A particle in a wavy disc with the harmonics 5 and 6

A hard wall follows (ρ cos t, ρ sin t), with ρ = 1 + 0.05 cos 5t − 0.02 cos 6t. Bound the lowest eigenvalue λ of the continuum −∇² inside.

Bounds, including those on the sums u and v, are rounded outwards (lower ones down, upper ones up). Percentages come from the printed bounds.

The area is 1.00145π, so Faber–Krahn gives λ ≥ 5.774. In polar coordinates, these two sums solve −∇²ψ = k²ψ exactly, for k = 2.4 and 2.45:

u = J₀(2.4r) − 0.01 J₄(2.4r) cos 4θ + 3.9 J₅(2.4r) cos 5θ − 7.5 J₆(2.4r) cos 6θ
v = J₀(2.45r) + 0.03 J₁(2.45r) cos θ + 0.02 J₄(2.45r) cos 4θ + 3.4 J₅(2.45r) cos 5θ − 6.2 J₆(2.45r) cos 6θ

Along the part of the wall that symmetry doesn't repeat, with each term rounded to four decimals and left out if that gives zero:

t | r | u on the wall | v on the wall
0° | 1.030 | −0.0344 − 0.0007 + 0.0723 − 0.0298 = 0.0074 | −0.0600 + 0.0147 + 0.0015 + 0.0691 − 0.0276 = −0.0023
15° | 1.013 | −0.0135 − 0.0003 + 0.0174 = 0.0036 | −0.0392 + 0.0145 + 0.0007 + 0.0166 = −0.0074
30° | 0.977 | 0.0319 + 0.0003 − 0.0493 + 0.0221 = 0.0050 | 0.0062 + 0.0136 − 0.0006 − 0.0472 + 0.0205 = −0.0075
45° | 0.965 | 0.0474 + 0.0006 − 0.0381 = 0.0099 | 0.0217 + 0.0112 − 0.0012 − 0.0364 = −0.0047
60° | 1.005 | −0.0037 + 0.0003 + 0.0324 − 0.0260 = 0.0030 | −0.0294 + 0.0076 − 0.0007 + 0.0310 − 0.0241 = −0.0156
75° | 1.048 | −0.0563 − 0.0004 + 0.0756 = 0.0189 | −0.0818 + 0.0037 + 0.0008 + 0.0722 = −0.0051
90° | 1.020 | −0.0222 − 0.0007 + 0.0282 = 0.0053 | −0.0479 + 0.0015 + 0.0261 = −0.0203
105° | 0.952 | 0.0642 − 0.0003 − 0.0489 = 0.0150 | 0.0385 − 0.0041 + 0.0006 − 0.0468 = −0.0118
120° | 0.955 | 0.0599 + 0.0003 − 0.0257 − 0.0195 = 0.0150 | 0.0342 − 0.0080 − 0.0006 − 0.0246 − 0.0181 = −0.0171
135° | 1.035 | −0.0408 + 0.0007 + 0.0523 = 0.0122 | −0.0664 − 0.0103 − 0.0015 + 0.0500 = −0.0282
150° | 1.063 | −0.0739 + 0.0004 + 0.0722 + 0.0355 = 0.0342 | −0.0992 − 0.0122 − 0.0008 + 0.0689 + 0.0329 = −0.0104
165° | 0.987 | 0.0188 − 0.0003 − 0.0155 = 0.0030 | −0.0070 − 0.0150 + 0.0007 − 0.0148 = −0.0361
180° | 0.930 | 0.0926 − 0.0005 − 0.0456 − 0.0168 = 0.0297 | 0.0672 − 0.0163 + 0.0011 − 0.0436 − 0.0156 = −0.0072

A fine grid with a bound on the second derivative proves u ≥ 0.0017 and v ≤ −0.0021 on the whole wall. As v(0) = 1, a nodal domain of v lies inside, so λ ≤ 2.45² = 6.0025. If u were negative somewhere inside, that nodal domain would have the level 2.4², and so by Faber–Krahn an area of at least 1.004π. The area 1.00145π is too small. So u is positive, and by Barta λ ≥ 2.4² = 5.76, which falls short of the first bound. Linear programs for the coefficients, which must leave a margin for the gaps in the grid, give:

highest order | lower | upper | gap/upper | time
0 | 5.07 | 6.69 | 24% | 0.1 s
1 | 5.21 | 6.45 | 19% | 0.2 s
2 | 5.22 | 6.44 | 19% | 0.2 s
4 | 5.23 | 6.40 | 18% | 0.3 s
7 | 5.78 | 5.96 | 3.0% | 0.4 s
11 | 5.846 | 5.892 | 0.78% | 0.8 s
17 | 5.862 | 5.876 | 0.24% | 1.5 s

The best lower bound, 5.862, beats Faber–Krahn by 1.5%.